Weighted cluster bounds for the Hubbard model on the Cairo pentagonal lattice at n = 1

Spin-½ electrons move on an infinite two-dimensional lattice with sites A, B, C, D, E and F in each cell. Each cell's bonds, with the far end's cell offset in brackets, are of two types:
  α: A–C, A–E, B–D, B–E, B–F(1,0), D–A(1,0), B–C(0,1), F–A(0,1)
  β: C–D, E–F
Coordination numbers are 4 for A and B, and 3 for C, D, E and F.

  H = −Σ_bonds t T_ij + Σ_sites U d_i,

with T_ij = Σ_σ (c†_iσ c_jσ + h.c.), n_i = n_i↑ + n_i↓ and d_i = n_i↑ n_i↓. Here t = 1 and U = 6. There is n = 1 electron per site, and e is the ground-state energy per site. How well do clusters of 2 to 8 sites, and stars, bound e from below?

Bounds are rounded outwards (lower ones down, upper ones up), and levels are rounded down unless marked “about”. Unless stated otherwise, gaps and percentages come from the printed numbers.

Single bonds. Sharing each site's terms equally among its bonds writes H − μ Σ n_i, with μ = 3, as a sum of two-site operators h.
  α, 8 per cell (1 = A, 2 = C): h = −T_12 + 1.5 d_1 + 2 d_2 − 0.75 n_1 − n_2. Its covalent and even ionic singlets form [[−1.75, −2], [−2, 0]]. With N = 0 to 4 electrons the lowest levels are 0, −0.875 − 0.125√65 ≥ −1.8828, −0.875 − 0.125√305 ≥ −3.0581, −0.875 − 0.125√65 ≥ −1.8828 and 0.
  β, 2 per cell (1 = C, 2 = D): h = −T_12 + 2(d_1 + d_2) − (n_1 + n_2). Its covalent and even ionic singlets form [[−2, −2], [−2, 0]]. The levels are 0, −2, −1 − √5 ≥ −3.2361, −2 and 0.
A cell has ⟨Σ n_i⟩ = 6, so e ≥ [8 × (−3.0581) + 2 × (−3.2361) + 3 × 6]/6 ≥ −2.1562.

Stars. Give each site its own terms, with μ = 3, and half of each of its bonds. Its neighbours then enter through a single orbital 2, with hopping ½√(Σt²).
  A and B: Σt² = 4 × 1², so h = −T_12 + 6 d_1 − 3 n_1, with lowest levels 0, −1.5 − 0.5√13 ≥ −3.3028, −4, −1.5 − 0.5√13 ≥ −3.3028 and 0 for N = 0 to 4.
  C, D, E and F: Σt² = 3 × 1², so h = −√0.75 T_12 + 6 d_1 − 3 n_1, with lowest levels 0, −1.5 − √3 ≥ −3.2321, −1.5 − 0.5√21 ≥ −3.7913, −1.5 − √3 ≥ −3.2321 and 0 for N = 0 to 4.
So e ≥ [2 × (−4.0000) + 4 × (−3.7913) + 3 × 6]/6 ≥ −0.8609.

Upper bounds come from trial states. Uncorrelated sites, filled at random so as to minimize just the on-site terms, have energy 0. A Hartree–Fock state in a doubled cell (local spins up to 0.43, hardly any net spin) gives e ≤ −0.4681. Separate strips holding 9/10 of the bonds, in matrix-product states of bond dimension 120, give e ≤ −0.5008. A gap is the distance from a lower bound to −0.5008, relative to the energy 0.5008 gained over the uncorrelated sites.

Anderson's clusters. Averaging a ground state over the lattice's symmetries keeps its energy and gives equivalent terms equal means. The equivalent sites are A ~ B and C ~ D ~ E ~ F. So if a cluster operator h has the same total coefficient, for each type of term, as one cell of H − μ Σ n_i, then 6e − 6μ = ⟨h⟩, which is at least the lowest level λ of h over all sectors of particle number and Sᶻ. Each bound has its own best μ, and a cluster's means refer to a mixture of the lowest states of h with the right density. The table gives the lower bound on e when each total is shared equally, and when the shares are optimized. Sites are named by position, so B10 is site B of cell (1,0).
row | sites | shape | bonds | largest sector | equal weights | optimized | gap | seconds
(a) | A00 C00 D00 | path | 1α 1β | 9 | −1.8926 | −1.6208 | 224% | <0.1
(b) | A00 C00 D00 E00 | path | 2α 1β | 36 | −1.3271 | −1.2290 | 145% | 0.1
(c) | A00 B00 E00 F00 | star | 2α 1β | 36 | −1.2397 | −1.0054 | 101% | 0.1
(d) | A00 B00 C00 D00 E00 | 5-ring | 4α 1β | 100 | −0.9395 | −0.9330 | 86% | 0.2
(e) | A00 B00 C00 D00 A10 | tree | 3α 1β | 100 | −1.1993 | −1.0054 | 101% | 0.2
(f) | A00 B00 C00 D00 E00 F00 | 5-ring, one dangling site | 4α 2β | 400 | −1.0586 | −0.8756 | 75% | 0.5
(g) | B00 A01 B01 C01 D01 A11 | tree | 4α 1β | 400 | −0.9904 | −0.9904 | 98% | 0.2
(h) | A00 B00 C00 D00 E00 F00 C01 | 5-ring, two dangling sites | 5α 2β | 1225 | −0.9634 | −0.8332 | 66% | 2
(i) | A00 B00 D00 E00 F00 C01 F10 | tree | 5α 1β | 1225 | −1.0368 | −0.7930 | 58% | 2
(j) | B00 D00 A10 B10 E10 F10 A11 C11 | two 5-rings | 8α 1β | 4900 | −0.8768 | −0.8030 | 60% | 4
(k) | B00 C00 D00 A10 B10 E10 F10 A11 | 5-ring, three dangling sites | 6α 2β | 4900 | −0.9748 | −0.8157 | 63% | 10
With equal weights (f), (g), (h), (i) and (k) each lose to some smaller cluster. Optimized, (f) with 6 sites beats every equal-weight row. At equal size, optimized (i) beats (h) despite having fewer bonds.

Number the sites as listed, from 1. Row (a) has bonds α 12, β 23. Its optimized weights, at μ = 3, round to
  h = −8 T_12 − 2 T_23 + 12 d_1 + 24.03 d_2 − 0.03 d_3 − 6 n_1 − 12.01 n_2 + 0.01 n_3.
With 0, 1, 2, … electrons the lowest levels are about 0.00, −17.70, −27.720, −27.725, −27.730, −17.71, 0.00. The proved minimum gives e ≥ [−27.7301 + 3 × 6]/6 ≥ −1.6217. A separate certificate, not shown, has less rounded coefficients, and its own minimum over all particle numbers gives −1.6208.

Row (d) has bonds α 13 15 24 25, β 34. Its optimized weights, at μ = 3.08, round to
  h = −3.9(T_13 + T_24)/2 − 4.1(T_15 + T_25)/2 − 2 T_34 + 12(d_1 + d_2)/2 + 15.14(d_3 + d_4)/2 + 8.86 d_5 − 6.16(n_1 + n_2)/2 − 7.79(n_3 + n_4)/2 − 4.53 n_5.
The levels are about 0.00, −7.75, −14.69, −18.85, −22.20, −24.080, −23.87, −19.52, −14.55, −7.87, −0.96. The proved minimum gives e ≥ [−24.0796 + 3.08 × 6]/6 ≥ −0.9333. A separate certificate with less rounded coefficients gives −0.9330.

Row (f) has bonds α 13 15 24 25, β 34 56. Its optimized weights, at μ = 2.53, round to
  h = −2.43(T_13 + T_24)/2 − 5.57(T_15 + T_25)/2 − 1.02 T_34 − 0.98 T_56 + 12(d_1 + d_2)/2 + 6.54(d_3 + d_4)/2 + 17.57 d_5 − 0.11 d_6 − 5.06(n_1 + n_2)/2 − 2.08(n_3 + n_4)/2 − 8.04 n_5.
The levels are about 0.00, −10.20, −15.59, −17.84, −19.67, −20.436, −20.434, −20.424, −19.58, −16.28, −12.16, −5.92, 5.64. The proved minimum gives e ≥ [−20.4364 + 2.53 × 6]/6 ≥ −0.8761. A separate certificate with less rounded coefficients gives −0.8756.

Row (i) has bonds α 14 23 24 26 27, β 45. In its certificate, at μ = 3, h is the sum over rows of the coefficient times the average of the operators.
operators | equal share | mean at equal shares (uncertified) | optimized coefficient, rounded
T_ij on α bonds, total −8:
  T_14 | 1/5 | 0.85 | −1.44
  T_23, T_26, T_27 | 3/5 | 0.93 | −3.51
  T_24 | 1/5 | 0.58 | −3.05
d_i on A and B, total 12:
  d_1 | 1/2 | 0.05 | −0.37
  d_2 | 1/2 | 0.15 | 12.37
d_i on C, D, E and F, total 24:
  d_3, d_6, d_7 | 3/5 | 0.06 | 1.47
  d_4 | 1/5 | 0.15 | 20.04
  d_5 | 1/5 | 0.11 | 2.49
n_i on A and B, total −6:
  n_1 | 1/2 | 1.00 | 0.18
  n_2 | 1/2 | 1.00 | −6.18
n_i on C, D, E and F, total −12:
  n_3, n_6, n_7 | 3/5 | 1.00 | −0.74
  n_4 | 1/5 | 1.00 | −10.02
  n_5 | 1/5 | 1.00 | −1.24
The terms that leave no choice add −2 T_45.
The levels are about 0.00, −12.19, −19.53, −21.18, −22.40, −22.58, −22.755, −22.758, −22.763, −22.60, −22.42, −21.19, −19.54, −12.20, 0.00. The proved minimum gives e ≥ [−22.7626 + 3 × 6]/6 ≥ −0.7938. A separate certificate with less rounded coefficients gives −0.7930. Equal weights let ⟨T_23⟩ exceed ⟨T_24⟩ by 0.35, and the optimum brings both to about 0.82.

Reweighting (i) gains 0.2438, or 45% of its gap at equal weights. By the unrounded bounds of separate runs, reweighting only d_i gives 16% of that gain, only T_ij gives 7% and only n_i gives under 1%. Reweighting all but d_i gives 7%, all but T_ij gives 69% and all but n_i gives 31%.

The gap 0.2922 of (i) splits among the terms of H by the difference of their uncertified means:
term | coefficient per site | mean in the bound | in the best trial state | part of the gap
T_ij on α bonds | −4/3 | 0.8166 | 0.4977 | 0.425
T_ij on β bonds | −1/3 | 0.9600 | 0.7299 | 0.077
d_i on A and B | 2 | 0.1203 | 0.0723 | −0.096
d_i on C, D, E and F | 4 | 0.0938 | 0.0654 | −0.114

Result: −0.7930 ≤ e ≤ −0.5008, a gap of 58%. The lower bound comes from the separate certificate for row (i). The best mean-field energy found, −0.4681, is too high by 0.0327 to 0.3249.